Weighted clusters for the spin-1/2 Heisenberg model in a field on the diamond-decorated simple cubic lattice, J = (1, 1), h = 2

Spins 1/2 sit on the infinite simple cubic lattice with every bond replaced by a bonded pair of sites, each joined to both its ends. Its 3D cell has seven sites (A, B1 to B6), and B1(0,1,0) is B1 shifted by (0,1,0) cells. Each cell's 15 bonds form two symmetry classes:
class 1, J₁ = 1: A–B1, A–B1(0,1,0), A–B2, A–B2(0,1,0), A–B3, A–B3(−1,0,0), A–B4, A–B4(−1,0,0), A–B5, A–B5(0,0,1), A–B6, A–B6(0,0,1) (making a connected net)
class 2, J₂ = 1: B1–B2, B3–B4, B5–B6 (making dimers)
H = Σ J Sᵢ·Sⱼ − h Σ Sᶻᵢ counts each bond once, with h = 2 and ħ = 1. Bound the ground-state energy per site, e.

Bounds are rounded outwards (lower ones down, upper ones up), and the levels in the term-by-term sum down. Gaps and percentages come from the printed numbers.

Let c₁, c₂ be the means of ⟨S·S⟩ over each class and m(A), m(B) those of ⟨Sᶻ⟩ over each letter's sites. Then e = (12/7)c₁ + (3/7)c₂ − (2/7)m(A) − (12/7)m(B). Let each bond take the field (1/6)|J| from an A site and (2/3)|J| from a B site. One bond splits by its total Sᶻ, with levels −0.25 ± √0.3125, −1/6, 2/3 in class 1; −0.75, 0.25, −5/12, 11/12 in class 2. Term by term, e ≥ −(12/7) × 0.8091 − (3/7) × 0.75 > −1.7085.

Any state bounds e from above. These repeat a unit along the given cell vectors, perhaps with commuting or disjoint gates on top, so that interval arithmetic can evaluate them on the infinite lattice.
optimized unit | repeated by | e ≤
seven unentangled spins | (1,0,0) (0,1,0) (0,0,1) | −1.0357
seven spins with 15 commuting gates exp(−iθSᶻSᶻ), one a bond, in local axes | (1,0,0) (0,1,0) (0,0,1) | −1.1002
one 14-site cluster | (1,0,0) (0,1,1) (0,1,−1) | −1.0757
one 14-site cluster joined by two 4-site gates | (1,0,0) (0,1,0) (0,0,2) | −1.0924

For Anderson's cluster bound, spread one cell's total couplings, 12 for c₁, 3 for c₂, −2 for m(A) and −12 for m(B), over the matching terms in a cluster, to make an operator W. Averaged over its symmetry copies, ⟨W⟩ = 7e in the ground state, so e ≥ λ/7 for its lowest eigenvalue λ. The weights can be tuned, and other terms added with weights that cancel over equivalent places, since neither changes that average. These are six of 40 clusters tried with tuned weights, each the best trade-off of bound and simplicity in its size range, except IV, picked as a weaker contrast:
I, B1 with its three neighbours and one further site: B1, A(0,−1,0), B2, A, B1(0,−1,0)
II, a triangle with three of its eleven neighbours and one further site: A, B1, B2, A(0,−1,0), B1(0,1,0), B2(0,1,0), A(0,1,0)
III, B1 with its three neighbours and five further sites: B1, A(0,−1,0), B2, A, B1(0,−1,0), B3(0,−1,0), B6(0,−1,0), B3(−1,−1,0), B6(0,−1,1)
IV, a class-2 bond with its two neighbours and six further sites: B1, B2, A, A(0,−1,0), B1(0,1,0), B1(0,−1,0), B2(0,1,0), B2(0,−1,0), A(0,1,0), A(0,−2,0)
V, a class-1 bond with ten of its twelve neighbours: A, B1, A(0,−1,0), B1(0,1,0), B3, B6, B3(−1,0,0), B6(0,0,1), B4, B5, B4(−1,0,0), B5(0,0,1)
VI, a triangle with its eleven neighbours: A, B1, B2, A(0,−1,0), B1(0,1,0), B2(0,1,0), B3, B4, B5, B6, B3(−1,0,0), B4(−1,0,0), B5(0,0,1), B6(0,0,1)

The table has certified lower bounds on e, with the number of free weights in brackets. The gap is from a row's best bound to the best trial state's energy, relative to that energy's magnitude, 1.1002.
cluster | sites | bonds by class | equal weights | tuned weights | added pair terms | added three-site terms | gap | seconds
I | 5 | 5+1 | −1.2023 | −1.1764 (7) | −1.1764 (15) | −1.1764 (27) | 6.9% | 0.2
II | 7 | 8+2 | −1.1740 | −1.1580 (2) | −1.1580 (4) | −1.1580 (8) | 5.3% | 0.8
III | 9 | 9+1 | −1.2523 | −1.1346 (9) | −1.1346 (25) | −1.1346 (63) | 3.1% | 1
IV | 10 | 12+3 | −1.1684 | −1.1576 (5) | −1.1576 (15) | −1.1576 (51) | 5.2% | 2
V | 12 | 11+4 | −1.1769 | −1.1178 (8) | −1.1171 (32) | −1.1171 (144) | 1.5% | 14
VI | 14 | 14+6 | −1.1445 | −1.1072 (8) | −1.1072 (30) | not run | 0.64% | 12
On VI, tuned weights close 84% of the gap from −1.1445 and added pair terms none. The 9 sites of III beat the 10 of IV by 0.023.

Number the sites of VI from 1 to 14. Each row's terms share its weight evenly.
for | terms | equal weight | mean in a ground state of that W | tuned weight
c₁ | 1–2, 1–3 | 12/7 | −0.247 | 3.2
c₁ | 1–5, 1–6 | 12/7 | −0.292 | 1.4
c₁ | 1–7, 1–8, 1–9, 1–10, 1–11, 1–12, 1–13, 1–14 | 48/7 | −0.292 | 5.5
c₁ | 2–4, 3–4 | 12/7 | −0.487 | 1.9
c₂ | 2–3 | 0.5 | 0.250 | 1.8
c₂ | 5–6 | 0.5 | 0.250 | 0.2
c₂ | 7–8, 9–10, 11–12, 13–14 | 2 | 0.250 | 1
m(A) | 1 | −1 | −0.416 | −1
m(A) | 4 | −1 | −0.259 | −1
m(B) | 2, 3 | −2 | 0.375 | −11.3
m(B) | 5, 6 | −2 | 0.492 | −0.1
m(B) | 7, 8, 9, 10, 11, 12, 13, 14 | −8 | 0.492 | −0.6
Equal weights let c₁ be −0.487 on 2–4 but −0.247 on the equivalent 1–2. Tuning gives these two terms the weights 0.95 and 1.6, and both means become −0.292 in a mixture of the tuned W's lowest states. For total Sᶻ = 3, 4, 5, 6, 7, W's lowest levels are −7.5121, −7.6333, −7.7504, −7.7293, −3.2500, and no other sector goes below the least of them. With these rounded weights, interval Cholesky factorization proves W ≥ −7.7504, so e ≥ −1.1072.

So −1.1072 ≤ e ≤ −1.1002, which is 0.0645 to 0.0715 below the unentangled state's −1.0357. Diagonalizing 14 sites with periods (1,1,0) (1,0,1) (0,1,1) gives an uncertified −1.1071.
uncertified mean | optimum of cluster VI | best trial state | difference × coefficient in e
c₁ | −0.2917 | −0.2882 | 0.0060
c₂ | 0.2500 | 0.2500 | 0.0000
m(A) | −0.4167 | −0.4388 | 0.0063
m(B) | 0.4861 | 0.4892 | −0.0053
The last column adds up to 0.0070, which is cluster VI's gap.

Retuning cluster V, without added terms, at other values of h gives these bounds, beside its uncertified means:
h | e ≥ | c₁ | c₂ | m(A) | m(B)
0.5 | −0.5854 | −0.30 | 0.24 | −0.41 | 0.48
1 | −0.7628 | −0.30 | 0.24 | −0.41 | 0.48
1.5 | −0.9403 | −0.30 | 0.24 | −0.41 | 0.48
2.5 | −1.2953 | −0.30 | 0.24 | −0.41 | 0.48
3 | −1.4728 | −0.30 | 0.24 | −0.42 | 0.48
4 | −1.8280 | −0.30 | 0.24 | −0.42 | 0.48
Used as a trial state at another h, the original ground state has energy e + (−(1/7)m(A) − (6/7)m(B))(h − 2), which can't be below that row's bound. Since e ≤ −1.1002, h = 4 gives (1/7)m(A) + (6/7)m(B) ≤ (−1.8280 + 1.1002)/(−2) ≤ 0.364 and h = 0.5 gives (1/7)m(A) + (6/7)m(B) ≥ (−0.5854 + 1.1002)/1.5 ≥ 0.343.